From DQG towards DQG+T1+T2, one inequality at a time: doublet BH⁻ at 1.5 Å, (5e, 5o)

The bond is stretched from 1.29 to 1.5 Å. H is the Coulomb Hamiltonian of 5 electrons in the 5 natural orbitals of a ²B₂ CASSCF/def2-SVP solution, with 1 inner orbital (1 a₁) kept full. This finite model is defined by its integrals in double precision, and its lower bounds say nothing about the continuum.

Orbitals (C2v labels; main atomic weights):
1 (a₁): σ; H 1s 57%, B 2p 23%
2 (a₁): σ on B; B 2s 68%, B 2p 26%
3 (b₂), 4 (b₁): B 2pπ
5 (a₁): σ*; B 2p 48%, H 1s 40%

The determinant Φ with occupations |22100⟩ and unpaired spins up lies at −25.0559 hartree. E is H's lowest doublet eigenvalue, in millihartree (mEh) from there, and −E will be called the correlation energy. Starting from the DQG lower bound, how much does each short violated inequality of type T1 or T2 buy?

Energy bounds are rounded outwards (lower ones down, upper ones up). The gaps and percentages that follow come from the printed numbers.

⟨H⟩ is linear in the one- and two-electron density matrices (the moments), so its minimum under conditions that every state obeys is a lower bound, here certified in interval arithmetic. The minimizing moments are called the optimum. With annihilators a, occupations n = a†a and their total N, ⟨B†B⟩ ≥ 0 for any linear combination B of monomials aa (D), a†a† (Q) or a†a (G). For aaa (T1) or a†aa (T2), the three-electron terms cancel in ⟨B†B + BB†⟩ ≥ 0. With S_z = S = 1/2, the sum rules are ⟨X(N↑ − 3)⟩ = ⟨X(N↓ − 2)⟩ = ⟨XS₊⟩ = 0 for X = 1 or a†a.

Full CI (18 ²B₂ functions) gives a state Ψ with the leading weights |22100⟩ 0.943, |20120⟩ 0.036, |02102⟩ 0.012, |11102⟩ 0.0029, |12101⟩ 0.0022, |20102⟩ 0.0016 and occupations 1.969, 1.919, 1.000, 0.076, 0.036. Ψ proves E ≤ −37.2014 and is numerically exact, so a lower bound's gap to that is its own slack. DQG gives E ≥ −39.33, a gap of 5.7% of the correlation energy, and DQG+T1+T2 gives E ≥ −37.2020 (0.0016%, in 0.6 s). Each step below finds a few monomials that expose a violation in the last optimum, imposes the condition on all their combinations (a small block of its matrix), and minimizes again. Progress is given as a share of the way from DQG to DQG+T1+T2. Moments are uncertified, and those of the DQG optimum include the occupations 1.965, 1.911, 1.000, 0.085, 0.039.

Step 1. The optimum violates T2 on orbitals 1 [σ], 2 [σ on B] and 5 [σ*]. Take B₁ = a†₅↓a₂↓a₁↓ and B₂ = a†₂↑a₅↑a₁↓ (braces are anticommutators).
rounded mean of | Ψ | DQG
{B₁†, B₁} = n₁↓n₂↓(1−n₅↓) + (1−n₁↓)(1−n₂↓)n₅↓ = n₅↓ + n₁↓n₂↓ − n₁↓n₅↓ − n₂↓n₅↓ | 0.9445 | 0.9529
{B₂†, B₂} = n₁↓(1−n₂↑)n₅↑ + (1−n₁↓)n₂↑(1−n₅↑) | 0.0023 | 0.0004
{B₁†, B₂} = [n₁↓ + (1−n₁↓)]a†₂↑a†₂↓a₅↓a₅↑ = a†₂↑a†₂↓a₅↓a₅↑ | −0.0394 | −0.0493
In the last column the cross term's size exceeds the Cauchy–Schwarz limit √(0.9529×0.0004) = 0.0195. For B = B₁ + 13B₂, ⟨B†B + BB†⟩ = 0.9529 + 169×0.0004 − 26×0.0493 = −0.2613, against 0.3088 in Ψ. Then E ≥ −39.30, up by 0.03, and 1.4% of the way.

Step 2. The optimum violates T2 on orbitals 1 [σ], 2 [σ on B] and 5 [σ*]. Take B₁ = a†₅↓a₂↑a₁↑, B₂ = a†₂↓a₅↑a₁↑ and B₃ = a†₂↓a₂↑a₁↑.
rounded mean of | Ψ | after step 1
{B₁†, B₁} = n₁↑n₂↑(1−n₅↓) + (1−n₁↑)(1−n₂↑)n₅↓ = n₅↓ + n₁↑n₂↑ − n₁↑n₅↓ − n₂↑n₅↓ | 0.9458 | 0.9499
{B₂†, B₂} = n₁↑(1−n₂↓)n₅↑ + (1−n₁↑)n₂↓(1−n₅↑) | 0.0022 | 0.0028
{B₃†, B₃} = n₁↑n₂↑(1−n₂↓) + (1−n₁↑)(1−n₂↑)n₂↓ | 0.0005 | 0.0024
{B₁†, B₂} = −[n₁↑ + (1−n₁↑)]a†₂↑a†₂↓a₅↓a₅↑ = −a†₂↑a†₂↓a₅↓a₅↑ | 0.0394 | 0.0487
{B₁†, B₃} = −[n₁↑n₂↑ − (1−n₁↑)(1−n₂↑)]a†₂↓a₅↓ = (1 − n₁↑ − n₂↑)a†₂↓a₅↓ | −0.0090 | −0.0199
{B₂†, B₃} = [n₁↑(1−n₂↓) − (1−n₁↑)n₂↓]a†₅↑a₂↑ = (n₁↑ − n₂↓)a†₅↑a₂↑ | −0.0005 | 0.0026
For B = B₁ − 10B₂ + 8B₃, the last column gives ⟨B†B + BB†⟩ = 0.9499 + 100×0.0028 + 64×0.0024 − 20×0.0487 − 16×0.0199 − 160×0.0026 = −0.3249, against 0.3458 in Ψ. Then E ≥ −39.20, up by 0.10, and 6.1% of the way.

Step 3. The optimum violates T2 on orbitals 1 [σ], 2 [σ on B] and 5 [σ*]. Take B₁ = a†₅↑a₂↓a₁↓ and B₂ = a†₂↑a₅↓a₁↓.
rounded mean of | Ψ | after step 2
{B₁†, B₁} = n₁↓n₂↓(1−n₅↑) + (1−n₁↓)(1−n₂↓)n₅↑ = n₅↑ + n₁↓n₂↓ − n₁↓n₅↑ − n₂↓n₅↑ | 0.9440 | 0.9524
{B₂†, B₂} = n₁↓(1−n₂↑)n₅↓ + (1−n₁↓)n₂↑(1−n₅↓) | 0.0033 | 0.0012
{B₁†, B₂} = −[n₁↓ + (1−n₁↓)]a†₂↑a†₂↓a₅↓a₅↑ = −a†₂↑a†₂↓a₅↓a₅↑ | 0.0394 | 0.0489
In the last column the cross term's size exceeds the Cauchy–Schwarz limit √(0.9524×0.0012) = 0.0338. For B = B₁ − 14B₂, ⟨B†B + BB†⟩ = 0.9524 + 196×0.0012 − 28×0.0489 = −0.1816, against 0.4876 in Ψ. Then E ≥ −39.17, up by 0.03, and 7.5% of the way.

Step 4. The optimum violates T1 on orbitals 1 [σ], 2 [σ on B], 4 [B 2pπ] and 5 [σ*]. Take B₁ = a₅↑a₄↓a₁↑ and B₂ = a₅↑a₄↓a₂↑.
rounded mean of | Ψ | after step 3
{B₁†, B₁} = n₁↑n₄↓n₅↑ + (1−n₁↑)(1−n₄↓)(1−n₅↑) = 1 − n₁↑ − n₄↓ − n₅↑ + n₁↑n₄↓ + n₁↑n₅↑ + n₄↓n₅↑ | 0.0001 | 0.0008
{B₂†, B₂} = n₂↑n₄↓n₅↑ + (1−n₂↑)(1−n₄↓)(1−n₅↑) | 0.0000 | 0.0005
{B₁†, B₂} = [n₄↓n₅↑ − (1−n₄↓)(1−n₅↑)]a†₁↑a₂↑ = −(1 − n₄↓ − n₅↑)a†₁↑a₂↑ | 0.0000 | −0.0020
In the last column the cross term's size exceeds the Cauchy–Schwarz limit √(0.0008×0.0005) = 0.0006. For B = B₁ + B₂, ⟨B†B + BB†⟩ = 0.0008 + 0.0005 − 2×0.0020 = −0.0027, against 0.0001 in Ψ. Then E ≥ −39.15, up by 0.02, and 8.5% of the way.

Step 5. The optimum violates T2 on orbitals 1 [σ], 2 [σ on B], 3 [B 2pπ] and 5 [σ*]. Take B₁ = a†₃↑a₅↓a₅↑, B₂ = a†₃↑a₁↓a₁↑ and B₃ = a†₃↓a₅↓a₂↓, with {B₂†, B₃} = 0.
rounded mean of | Ψ | after step 4
{B₁†, B₁} = (1−n₃↑)n₅↑n₅↓ + n₃↑(1−n₅↑)(1−n₅↓) = n₃↑ − n₃↑n₅↑ − n₃↑n₅↓ + n₅↑n₅↓ | 0.9805 | 0.9814
{B₂†, B₂} = n₁↑n₁↓(1−n₃↑) + (1−n₁↑)(1−n₁↓)n₃↑ | 0.0126 | 0.0130
{B₃†, B₃} = n₂↓(1−n₃↓)n₅↓ + (1−n₂↓)n₃↓(1−n₅↓) | 0.0139 | 0.0111
{B₁†, B₂} = [(1−n₃↑) + n₃↑]a†₅↑a†₅↓a₁↓a₁↑ = a†₅↑a†₅↓a₁↓a₁↑ | −0.1090 | −0.1146
{B₁†, B₃} = [n₅↓ + (1−n₅↓)]a†₃↓a†₅↑a₃↑a₂↓ = a†₃↓a†₅↑a₃↑a₂↓ | 0.0172 | 0.0398
For B = B₁ + 7B₂ − 3B₃, the last column gives ⟨B†B + BB†⟩ = 0.9814 + 49×0.0130 + 9×0.0111 − 14×0.1146 − 6×0.0398 = −0.1249, against 0.0938 in Ψ. Then E ≥ −39.13, up by 0.02, and 9.4% of the way.

Step 6. The optimum violates T1 on orbitals 1 [σ], 2 [σ on B] and 3 [B 2pπ]. Take B₁ = a₃↓a₃↑a₂↑ and B₂ = a₃↓a₃↑a₁↑.
rounded mean of | Ψ | after step 5
{B₁†, B₁} = n₂↑n₃↑n₃↓ + (1−n₂↑)(1−n₃↑)(1−n₃↓) = 1 − n₂↑ − n₃↑ − n₃↓ + n₂↑n₃↑ + n₂↑n₃↓ + n₃↑n₃↓ | 0.0000 | 0.0015
{B₂†, B₂} = n₁↑n₃↑n₃↓ + (1−n₁↑)(1−n₃↑)(1−n₃↓) | 0.0000 | −0.0003
{B₁†, B₂} = [n₃↑n₃↓ − (1−n₃↑)(1−n₃↓)]a†₂↑a₁↑ = −(1 − n₃↑ − n₃↓)a†₂↑a₁↑ | 0.0000 | −0.0016
The last column's −0.0003 for B₂ is already impossible, and the cross term makes it worse. For B = B₁ + B₂, ⟨B†B + BB†⟩ = 0.0015 − 0.0003 − 2×0.0016 = −0.0020, against 0.0000 in Ψ. Then E ≥ −39.12, up by 0.01, and 9.9% of the way.

Step 7. The optimum violates T1 on orbitals 1 [σ], 2 [σ on B] and 5 [σ*]. Take B₁ = a₅↑a₂↓a₂↑ and B₂ = a₅↑a₁↓a₁↑.
rounded mean of | Ψ | after step 6
{B₁†, B₁} = n₂↑n₂↓n₅↑ + (1−n₂↑)(1−n₂↓)(1−n₅↑) = 1 − n₂↑ − n₂↓ − n₅↑ + n₂↑n₂↓ + n₂↑n₅↑ + n₂↓n₅↑ | 0.0491 | 0.0409
{B₂†, B₂} = n₁↑n₁↓n₅↑ + (1−n₁↑)(1−n₁↓)(1−n₅↑) | 0.0022 | 0.0008
{B₁†, B₂} = [n₅↑ + (1−n₅↑)]a†₂↑a†₂↓a₁↓a₁↑ = a†₂↑a†₂↓a₁↓a₁↑ | 0.0066 | 0.0092
In the last column the cross term's size exceeds the Cauchy–Schwarz limit √(0.0409×0.0008) = 0.0057. For B = B₁ − 4B₂, ⟨B†B + BB†⟩ = 0.0409 + 16×0.0008 − 8×0.0092 = −0.0199, against 0.0315 in Ψ. Then E ≥ −39.05, up by 0.07, and 13% of the way.

Step 8. The optimum violates T2 on orbitals 1 [σ], 2 [σ on B], 3 [B 2pπ] and 5 [σ*]. Take B₁ = a†₂↓a₅↓a₃↓, B₂ = a†₅↑a₃↓a₁↑ and B₃ = a†₅↑a₅↓a₃↑.
rounded mean of | Ψ | after step 7
{B₁†, B₁} = (1−n₂↓)n₃↓n₅↓ + n₂↓(1−n₃↓)(1−n₅↓) = n₂↓ − n₂↓n₃↓ − n₂↓n₅↓ + n₃↓n₅↓ | 0.9449 | 0.9477
{B₂†, B₂} = n₁↑n₃↓(1−n₅↑) + (1−n₁↑)(1−n₃↓)n₅↑ | 0.0139 | 0.0151
{B₃†, B₃} = n₃↑(1−n₅↑)n₅↓ + (1−n₃↑)n₅↑(1−n₅↓) | 0.0023 | 0.0022
{B₁†, B₂} = −[n₃↓ + (1−n₃↓)]a†₅↑a†₅↓a₂↓a₁↑ = −a†₅↑a†₅↓a₂↓a₁↑ | −0.0364 | −0.0316
{B₁†, B₃} = [n₅↓ + (1−n₅↓)]a†₃↓a†₅↑a₃↑a₂↓ = a†₃↓a†₅↑a₃↑a₂↓ | 0.0172 | 0.0378
{B₂†, B₃} = [(1−n₅↑) + n₅↑]a†₁↑a†₃↓a₅↓a₃↑ = a†₁↑a†₃↓a₅↓a₃↑ | 0.0037 | 0.0052
For B = B₁ + 5B₂ − 12B₃, the last column gives ⟨B†B + BB†⟩ = 0.9477 + 25×0.0151 + 144×0.0022 − 10×0.0316 − 24×0.0378 − 120×0.0052 = −0.2052, against 0.4028 in Ψ. Then E ≥ −38.94, up by 0.11, and 18% of the way.

Some later steps, taken in the same way:
step | type | the block's lowest eigenvalue | E ≥ | of the way | gap over −E
10 | T1 | −0.0019 | −38.74 | 28% | 4.1%
15 | T1 | −0.0014 | −38.58 | 35% | 3.7%
20 | T1 | −0.0011 | −38.49 | 39% | 3.5%
30 | T1 | −0.00047 | −38.26 | 50% | 2.8%
40 | T1 | −0.00052 | −38.14 | 56% | 2.5%

At step 10, withdrawing the block of step 1, 2, 3, 4, 5, 6, 7 or 8 would cost 0.05, 0.06, 0.02, 0.01, under 0.01, under 0.01, under 0.01 or 0.08 mEh. After step 40, the whole matrices still have an eigenvalue of −0.0019 in T1 and −0.0044 in T2.